The order of the levels of a one-electron model of Bi

In the continuum in three dimensions, H = −½∇² + V(r) in atomic units, with V(r) = −(1 + 82/(1 + 4.4(e^(1.4r) − 1)))/r. The parameters are round model values. A level's label starts with its number of radial nodes plus ℓ + 1. In what order do the bound levels come, as 83 spin-½ particles fill them, and how short a proof does each step have?

Bounds are rounded outwards (lower ones down, upper ones up), and each staircase's heights away from the curve that it bounds, sometimes with an extra margin. Gaps between levels come from the printed numbers.

At a fixed energy ε, w = √r times the radial function obeys w″ = Qw in the variable ln r, with Q = (ℓ + ½)² + 2r²(V − ε). By Sturm's theorem its zeros count the sector's levels below ε, and raising Q can only remove zeros. So a staircase above Q can prove that one level is below ε, and a staircase below Q that the next is above. The table lists consecutive levels from a validated integration, leaving out the deepest, with the running number of states. It then gives the gap to the next level, between the middles of their intervals and relative to the lower one's binding energy, a separating ε, and the fewest steps found for the two staircases, with at most 60 each and round radii.

level | E between | states | gap | ε | steps
4d | −15.22 and −15.21 | 46 | 64% | −8 | 11 + 8
4f | −5.492 and −5.491 | 60 | 19% | – | none found
5s | −4.438 and −4.437 | 62 | 29% | – | none found
5p | −3.130 and −3.129 | 68 | 68% | −1.6 | 23 + 28
5d | −0.9870 and −0.9869 | 78 | 61% | −0.7 | 54 + 43
6s | −0.3858 and −0.3857 | 80 | 53% | – | none found
6p | −0.1801 and −0.1800 | 86 | 48% | – | none found
7s | −0.09379 and −0.09378 | 88 | 31% | – | none found
7p | −0.06431 and −0.06430 | 94 | 12% | – | none found
6d | −0.05666 and −0.05665 | 104 | – | – | –
In this model the 83 particles leave three places free in 6p.

One of these pairs of staircases is written out below. On a step of height ±k², let a be k times its length in ln r. Then y = w′/w becomes k(y + k tanh a)/(k + y tanh a) for +k², and k(y − k tan a)/(k + y tan a) for −k². A finite first step starts w at y = k, and the last step adds a zero if it's entered with y < −k. A wall is an infinitely high step, which starts w at zero or ends the count. Each row gives the radius where a step ends, its height (proved in interval arithmetic), a, the new y and the zeros so far. The proof itself uses unrounded a and y.

For 4d < −8, Q = 6.25 − 2r + 16r² − 820r/(22e^(1.4r) − 17), and a staircase above Q must give at least two zeros:
r | height | a | y | zeros
0.041 | 6.26 | – | 2.502 | 0
0.065 | 0.86 | 0.4273 | 1.378 | 0
0.088 | −1.32 | 0.3481 | 0.6695 | 0
0.115 | −2.95 | 0.4596 | −0.1514 | 0
0.165 | −4.43 | 0.7598 | −2.309 | 0
0.47 | −6.26 | 2.619 | −0.5669 | 1
0.56 | −4.57 | 0.3745 | −1.571 | 1
0.67 | −1.92 | 0.2485 | −2.699 | 1
0.83 | 2.85 | 0.3615 | −4.741 | 1
1.2 | 17.16 | 1.527 | 23.51 | 2
∞ | wall | – | – | 2

For 4f > −8, Q = 12.25 − 2r + 16r² − 820r/(22e^(1.4r) − 17), and a staircase below Q must give no zeros:
r | height | a | y | zeros
0.096 | 2.56 | – | 1.600 | 0
0.135 | 0.71 | 0.2873 | 1.199 | 0
0.17 | −0.41 | 0.1476 | 0.8634 | 0
0.21 | −1.22 | 0.2334 | 0.5067 | 0
0.44 | −1.84 | 1.003 | −1.022 | 0
0.56 | −0.74 | 0.2075 | −1.605 | 0
0.76 | 1.42 | 0.3639 | −2.242 | 0
∞ | 6.64 | – | k ≈ 2.577 | 0